8 repelling beads joined by 14 springs

Classical beads a to h move in a plane. Each of the springs ab, ad, ae, bc, bf, bg, cd, cg, de, dh, ef, eh, fg, gh has the energy r²/2, and each of the 28 pairs of beads adds −ln r, r being their distance. Springs can cross. Enclose the lowest energy E₀.

Bounds are rounded outwards (lower ones down, upper ones up), the best c down, and energies in other dimensions up. Unless stated otherwise, gaps come from the printed bounds.

For any w > 0, −ln r ≥ m(w) − wr²/2 with m = (1 + ln w)/2, and equality at w = 1/r². Giving each pair a weight w leaves Σ m(w) plus a quadratic form in the positions, with the matrix Ω = L − L(w), where L is the springs' graph Laplacian and L(w) that of the weights. So Ω ⪰ 0 proves E₀ ≥ Σ m(w).

Equal weights. The degrees are 3, 4, 3, 4, 4, 3, 4, 3, and det(λ − L) = λ(λ − 2)(λ − 4)(λ − 6)(λ² − 8λ + 14)². Its lowest nonzero root, 2, must cover the eigenvalue 8w of L(w), so w = 0.25 and E₀ ≥ −5.41.

Paths. There are 14, 14 pairs at graph distances D = 1, 2. Try w = c/D². By Cauchy–Schwarz a pair's r² is at most D times the sum of r² along a shortest path, so it loads each spring there by c/D, shared equally among such paths. The loads, divided by c, are
ab cd ef gh: 1 + 3/2 = 2.5
bg de: 1 + 2/2 = 2
ad ae bc bf cg dh eh fg: 1 + (3/2)/2 = 1.75
Loads up to 1 keep Ω ⪰ 0, so c ≈ 0.4000. The unrounded c gives m ≈ 0.0419, −0.6513 and E₀ ≥ −8.54. Testing Ω directly allows c = 0.5714, for −3.54.

Free weights. E is convex in the Gram matrix of the beads, so its minimum in 7 dimensions is easy to find, and its unrounded distances give the best w, here rounded down.
pairs | D | r | w | m | r in 2D
ab cd ef gh | 1 | 1.690 | 0.35 | −0.0249 | 1.88–1.93
ad ae bc bf cg dh eh fg | 1 | 1.298 | 0.593 | 0.2387 | 0.84–1.47
bg de | 1 | 1.246 | 0.643 | 0.2792 | 1.02
ac af ch fh | 2 | 2.149 | 0.216 | −0.2662 | 1.10–2.71
ag bh ce df | 2 | 2.379 | 0.176 | −0.3686 | 1.87–2.82
ah cf | 2 | 2.251 | 0.197 | −0.3123 | 2.16
bd be dg eg | 2 | 1.989 | 0.252 | −0.1892 | 1.23–2.43
Ω has the diagonal 0.659, 1.141, 0.659, 1.141, 1.141, 0.659, 1.141, 0.659, and exact elimination finds only the positive pivots 0.659, 0.500, 0.513, 0.201, 0.04, 0.01, 0.008. So E₀ ≥ −1.56. Weights of 14 digits (0.02 s) give −1.53, and with the best of 150 descents in 2D,
−1.53 ≤ E₀ ≤ 0.09.

Relative to the spring energy, which the virial theorem fixes at 14, the gap is 39% with equal weights, 62% with paths, 26% with the best c and 12% with free weights. The relaxed optimum spans 3 dimensions (numerically), with Σx² = 5.26, 3.31, 3.31 along its principal axes. The trial has Σx² = 7.30, 4.90. Of the gap, from unrounded values, 8.2% is the quadratic form Ω, and the tangents lose 91.8%, led by the rows of ad (32.0%), ac (27.8%) and bd (13.5%). The best energies found in 1D (4.77) and in 3D (−1.52) obey the same bound.